Certified correlations of the spin-(2, ½) Heisenberg cross-coupled ladder

Each cell n ∈ ℤ has spins aₙ and bₙ of lengths 2 and ½ (ħ = 1), and

H = Σₙ [aₙ·aₙ₊₁ + bₙ·bₙ₊₁ + 1.5 aₙ·bₙ + aₙ·bₙ₊₁ + bₙ·aₙ₊₁].

Bound the mean of O = aₙ·aₙ₊₁, averaged over n, in every ground state, and then other correlations.

Bounds, including those on probabilities, are rounded outwards (lower ones down, upper ones up). Widths and probabilities come from the printed bounds.

The spectrum of O runs from −6 to 4. A matrix-product state of bond dimension χ = 48 has energy at most U = −5.6915 per cell. A ground state of H is a trial state for H + tΣₙO, so if that operator's energy is at least L(t), then t⟨O⟩ ≥ L(t) − U.

For t = 2, that operator is the sum of the translates of

K = 1.5 a₁·a₂ + 1.5 a₂·a₃ + 0.5 b₁·b₂ + 0.5 b₂·b₃ + 0.75 a₁·b₁ + 0.75 a₃·b₃ + 0.15 a₁·b₂ + 0.85 a₂·b₃ + 0.85 b₁·a₂ + 0.15 b₂·a₃.

The lowest sectors of K begin at −15.536 for total spin ½, −15.760 for 3/2 and −15.772 for 5/2. So ⟨O⟩ ≥ (−15.772 + 5.6915)/2 ≥ −5.041.

For t = −0.5, take

K = 0.25 a₁·a₂ + 0.25 a₂·a₃ + 0.5 b₁·b₂ + 0.5 b₂·b₃ + 0.2 a₁·b₁ + 1.1 a₂·b₂ + 0.2 a₃·b₃ + 0.8 a₁·b₂ + 0.2 a₂·b₃ + 0.2 b₁·a₂ + 0.8 b₂·a₃.

The lowest sectors of K begin at −3.577 for total spin 3/2, −3.6323 for 5/2 and −3.387 for 7/2. So ⟨O⟩ ≤ (−3.633 + 5.6915)/(−0.5) ≤ −4.117.

Averaged over translations, any state's density matrix on the consecutive sites b₁, a₂, b₂, a₃, b₃, a₄, b₄ (written b₁…b₄) has equal marginals on its first and last five spins. Minimizing the energy over all such matrices, at round values of t picked with hindsight from the optimization below, gives:

t | L(t) | ⟨O⟩
−1 | −3.864 | ≤ −1.827
−0.5 | −3.626 | ≤ −4.131
−0.2 | −5.0435 | ≤ −3.240
5 | −30.650 | ≥ −4.992
10 | −55.584 | ≥ −4.990
20 | −105.544 | ≥ −4.993

With t optimized for each side, and shown rounded, the interval closes as follows. Each row rests on separate certificates, which are not printed. At infinite t, H drops out, which leaves a bound on O alone, such as an end of its spectrum. Widths are fractions of the operator's spectral range.

best cluster tried of each length, by L(0) | L(0) | best t (lower, upper) | ⟨O⟩ | width | time
a₁…b₂ | −7.25001 | ∞, −0.7397 | −6 to −3.185 | 28% | 0.07 s
a₁…a₃ | −6.186 | ∞, −0.5849 | −5.001 to −4.092 | 9.1% | 0.2 s
a₁…b₃ | −6.00001 | 8.2, −0.58028 | −4.990 to −4.202 | 7.9% | 0.3 s
b₁…b₄ | −6.00001 | 7.87, −0.583 | −4.989 to −4.207 | 7.8% | 0.5 s

Without any U, b₁…b₄ allows −5.001 to 4; with U = −4.74999 (χ = 1), −5.001 to −2.631; with U = −5.38 (χ = 2), −5.001 to −3.675; with U = −5.585 (χ = 4), −4.998 to −4.025.

The same method bounds other means. The last two columns, from the density matrix that gives L(0) and from the trial state, are uncertified.

operator | spectral range | proved on b₁…b₄ | width | at L(0) | trial state
aₙ·aₙ₊₁ | 10 | −4.989 to −4.207 | 7.8% | −4.800 | −4.603
bₙ·bₙ₊₁ | 1 | −0.490 to 0.116 | 61% | −0.300 | −0.288
aₙ·bₙ | 2.5 | −0.029 to 1 | 41% | 1.000 | 1.000
aₙ·bₙ₊₁ | 2.5 | −1.477 to −0.245 | 49% | −1.200 | −1.151
bₙ·aₙ₊₁ | 2.5 | −1.477 to −0.245 | 49% | −1.200 | −1.151
bₙ·aₙ₊₂ | 2.5 | 0.279 to 1 | 29% | 1.000 | 0.894
aₙ·aₙ₊₂ | 10 | 2.905 to 4 | 11% | 4.000 | 3.576
bₙ·bₙ₊₂ | 1 | −0.170 to 0.25 | 42% | 0.250 | 0.224
bₙ·aₙ₊₃ | 2.5 | −1.479 to −0.111 | 55% | −1.200 | −0.816

These averages over n have consequences. The spins aₙ and aₙ₊₁ are entangled for at least some n, as −4.207 < −4, the limit for separable states. The spins aₙ and bₙ add up to 3/2 with mean probability 0.0 to 41.2%. The spins aₙ and bₙ₊₁ add up to 3/2 with mean probability 49.8 to 99.1%. The spins bₙ and aₙ₊₁ add up to 3/2 with mean probability 49.8 to 99.1%. The signs of ⟨bₙ·bₙ₊₁⟩, ⟨aₙ·bₙ⟩ and ⟨bₙ·bₙ₊₂⟩ stay open.